Certified bond orders and charges of a 2×5 ladder in the Hubbard model

The 10 sites have one orbital each, and the 13 bonds are 1–2–3–4–5, 6–7–8–9–10, 1–6, 2–7, 3–8, 4–9 and 5–10. The Hamiltonian is H = −t Σ hᵢⱼ + Σ εᵢnᵢ + U Σ nᵢ↑nᵢ↓, where hᵢⱼ = Σσ (c†ᵢσ cⱼσ + h.c.) hops along a bond. Here t = 1 and U = 1, so energies are in units of t. The site energy εᵢ is −1 on sites 1, 5, 6 and 10, and 0 elsewhere.

Consider the lowest state of this finite lattice model with 10 electrons and total spin S = Sᶻ = 0, or the equal mixture if there are several. We bound its expectation values of 12 local operators X, such as h₁₂, n₁, n₂↑n₂↓ and S₁·S₂. A bond's order is ⟨hᵢⱼ⟩/2.

Bounds are rounded outwards (lower ones down, upper ones up). Ratios and percentages come from the printed numbers.

The one-electron levels are −3, −2.618, −1.618, −1, −0.618, −0.382, 0.382, 0.618, 1.618 and 2.618, so 10 free electrons close a shell below a gap of 0.236. Site by site, the frontier orbitals are (0.43, 0.26, 0, −0.26, −0.43, −0.43, −0.26, 0, 0.26, 0.43) at −0.618 and (0.26, −0.43, 0, 0.43, −0.26, 0.26, −0.43, 0, 0.43, −0.26) at −0.382. A Lanczos vector of spin 0 over 63,504 determinants shows that the lowest singlet has ⟨H⟩ ≤ −15.2167, against −15.0516 for the best determinant found, a correlation energy of 0.1651. So that singlet's ⟨X⟩ lies between the least and greatest values over all moments that obey its ceiling on ⟨H⟩, make ⟨A†B⟩ a positive semidefinite matrix, and have ⟨A†Z⟩ = 0 for Z = Σnᵢ − 10 and the total Sᶻ and S⁺. They are also invariant under spin rotations and the four permutations of the sites that preserve H. A and B run over 1, cᵢσ, nᵢ, nᵢ↑nᵢ↓, cᵢ↑cᵢ↓ and the spins Sᵢ and the families below, together with adjoints, spin-rotated images and i ↔ j.

level | added | moments | ⟨H⟩ ≥ | room under the ceiling | room/correlation energy | seconds for all X
1 | nᵢ↓cᵢ↑ on the 10 sites | 142 | −15.5372 | 0.3205 | 194% | 1.7
2 | Sᶻᵢcⱼ↑ + S⁻ᵢcⱼ↓ on the 13 bonds; Sᶻᵢcₖ↑ + S⁻ᵢcₖ↓ on the 14 pairs i, k two bonds apart | 655 | −15.3258 | 0.1091 | 66% | 18
3 | c†ᵢσ cⱼσ′ and cᵢσ cⱼσ′ on the 13 bonds; c†ⱼ↓cᵢ↑cᵢ↓ on the 13 bonds; nᵢcⱼ↑ on the 13 bonds | 1727 | −15.2997 | 0.0830 | 50% | 140
4 | stationarity conditions, ⟨[H, A†B]⟩ = 0, true of any eigenstate, for A and B of the form cᵢ↑ or nᵢ↓cᵢ↑ | 1727 | −15.2958 | 0.0791 | 48% | 130

Each end of each interval on ⟨X⟩ has its own verified certificate.

X | free electrons | level 1 | level 2 | level 3 | level 4 | symmetry-averaged trial state
h₁₂ | 1.494 | [0.59, 1.64] | [0.85, 1.58] | [0.925, 1.555] | [0.959, 1.507] | 1.434
h₁₆ | 0.524 | [0.28, 1.58] | [0.41, 1.29] | [0.456, 1.206] | [0.576, 1.154] | 0.665
h₂₃ | 1.047 | [0.75, 1.31] | [0.90, 1.23] | [0.934, 1.205] | [1.018, 1.111] | 1.073
h₂₇ | 0.076 | [−0.24, 1.10] | [−0.10, 0.81] | [−0.058, 0.731] | [0.061, 0.654] | 0.144
h₃₈ | 0.800 | [0.02, 1.37] | [0.33, 1.13] | [0.385, 1.078] | [0.653, 0.838] | 0.755
h₁₂ − h₂₇ | 1.418 | [−0.43, 1.73] | [0.08, 1.60] | [0.226, 1.549] | [0.307, 1.441] | 1.290
n₁ | 1.385 | [1.02, 1.43] | [1.11, 1.37] | [1.127, 1.349] | [1.180, 1.283] | 1.261
n₂ | 0.715 | [0.65, 1.05] | [0.71, 0.96] | [0.727, 0.943] | [0.795, 0.893] | 0.814
n₁↑n₁↓ | 0.480 | [0.13, 0.48] | [0.226, 0.427] | [0.239, 0.417] | [0.282, 0.375] | 0.355
n₂↑n₂↓ | 0.128 | [0.02, 0.23] | [0.072, 0.179] | [0.079, 0.174] | [0.109, 0.152] | 0.125
S₁·S₂ | −0.209 | [−0.57, 0.57] | [−0.35, −0.08] | [−0.327, −0.098] | [−0.294, −0.108] | −0.264
S₂·S₇ | −0.001 | [−0.61, 0.61] | [−0.20, 0.06] | [−0.167, 0.035] | [−0.158, 0.032] | −0.033

Level 2 proves that ⟨h₁₂⟩ > ⟨h₂₇⟩. No level proves that the interaction lowers ⟨S₁·S₂⟩, as in the trial state. Subtracting level 4's intervals of h₁₂ and h₂₇ would give [0.305, 1.446], about the same as bounding the difference itself. Stationarity narrows the intervals by 6% for S₂·S₇ up to 73% for h₃₈.

A worse trial state raises the ceiling. At level 3 the interval for h₂₇ then grows like this:

ceiling raised by | room | interval | width/√room
0 | 0.0830 | [−0.058, 0.731] | 2.7
0.08 | 0.1630 | [−0.183, 0.895] | 2.7
0.2 | 0.2830 | [−0.310, 1.060] | 2.6
1 | 1.0830 | [−0.761, 1.490] | 2.2

From the first row to the third, the width goes as the room to the power 0.45, near the ½ expected if the least energy at fixed ⟨X⟩ is quadratic in ⟨X⟩.